Temple and Schur bounds for Fe₄ as a square

All 4 sites are Fe³⁺ (s = 5/2). H = Σ J Sᵢ·Sⱼ over 4 bonds (model values, cm⁻¹):
J = 55 on 3–4
J = 50 on 1–4, 2–3
J = 40 on 1–2
Bound E(S), the lowest energy of total spin S, and find the ground state's spin.

Bounds are rounded outwards (lower ones down, upper ones up), and the squared elements w and the terms of Schur's sum are rounded up. Errors and differences come from the printed numbers.

With S(…) summing spins, H is H₀ = 50 S(1,3)·S(2,4) plus V = −10 S₁·S₂ + 5 S₃·S₄. If S(1,3) and S(2,4) have spins a and b, H₀ has Kambe's levels ε = −25 a(a+1) − 25 b(b+1) + 25 S(S+1). Piece by piece,
  −10 S₁·S₂ ≥ −10×(5/2)×(5/2) = −62.5
  5 S₃·S₄ ≥ −5×(5/2)×(5/2 + 1) = −43.75
So V ≥ −62.5 − 43.75 = −106.25.

By Weyl, a sector's nth level is at least its nth ε − 106.25; ρ is this bound for n = 2. Its first Kambe state has ⟨H⟩ = η ≥ E, where each bond of V adds J × projection factors × the dot product of the groups it joins. V's squared elements w to other states follow from 6j symbols, and only nonzero ones are listed. Temple gives E ≥ η − Σw/(ρ − η) if η < ρ. The Schur complement gives E ≥ L if L < ρ and Σ w/(ε − 106.25 − L) ≤ η − L.

S = 0, 6 multiplets: (a, b) = (5, 5) at ε = −1500, (4, 4) at −1000, (3, 3) at −600, (2, 2) at −300, …
  η = −1500 − 10×(1/2)×(1/2)×(−30) + 5×(1/2)×(1/2)×(−30) = −1462.5, and ρ = −1106.25.
  To (4, 4) at −1000: w = (−10 + 5)²×275/144 < 47.75
  Temple: E ≥ −1462.5 − 47.75/356.25 ≥ −1462.6341.
  Schur: L = −1462.634 works, as 47.75/356.384 ≤ 0.13399 ≤ 0.134.

S = 1, 15 multiplets: (a, b) = (5, 5) at ε = −1450, (4, 5) at −1200, (5, 4) at −1200, (4, 4) at −950, …
  η = −1450 − 10×(1/2)×(1/2)×(−29) + 5×(1/2)×(1/2)×(−29) = −1413.75, and ρ = −1306.25.
  To (4, 5) at −1200: w = (−10 − 5)²×3/8 = 84.375
  To (5, 4) at −1200: w = (−10 − 5)²×3/8 = 84.375
  To (4, 4) at −950: w = (−10 + 5)²×11/6 < 45.84
  Temple: E ≥ −1413.75 − 214.59/107.5 ≥ −1415.7462.
  Schur: L = −1415.4234 works, as 84.375/109.1734 + 84.375/109.1734 + 45.84/359.1734 ≤ 0.77286 + 0.77286 + 0.12763 = 1.67335 ≤ 1.6734.

S = 2, 21 multiplets: (a, b) = (5, 5) at ε = −1350, (4, 5) at −1100, (5, 4) at −1100, (3, 5) at −900, …
  η = −1350 − 10×(1/2)×(1/2)×(−27) + 5×(1/2)×(1/2)×(−27) = −1316.25, and ρ = −1206.25.
  To (4, 5) at −1100: w = (−10 − 5)²×13/12 = 243.75
  To (5, 4) at −1100: w = (−10 − 5)²×13/12 = 243.75
  To (4, 4) at −850: w = (−10 + 5)²×91/54 < 42.13
  Temple: E ≥ −1316.25 − 529.63/110 ≥ −1321.0649.
  Schur: L = −1320.6279 works, as 243.75/114.3779 + 243.75/114.3779 + 42.13/364.3779 ≤ 2.1311 + 2.1311 + 0.11563 = 4.37783 ≤ 4.3779.

Diagonalization certifies −1462.597952 ≤ E(0) ≤ −1462.597951. Errors from that upper end, relative to η − E ≈ −1462.5 + 1462.597951 = 0.097951, with Schur and Ritz keeping the lowest Kambe states exactly:
  Weyl: ≥ −1606.25 (146657%)
  Temple: ≥ −1462.6341 (37%)
  1 state: ≥ −1462.634 (37%), ≤ −1462.5 (100%)
  2 states: ≥ −1462.597957 (<0.01%), ≤ −1462.597914 (0.038%)
Second-order perturbation theory, −1462.5 − 47.75/500 ≈ −1462.5955, is too high by 2.5% of η − E.

For other spins Weyl gives E(3) ≥ −1306.25 from (5, 5), E(4) ≥ −1106.25 from (5, 5), E(5) ≥ −856.25 from (5, 5), and no less for the rest. So S = 0 is lowest, by between −1415.4234 + 1462.597951 = 47.174551 and −1413.75 + 1462.597952 = 48.847952 cm⁻¹.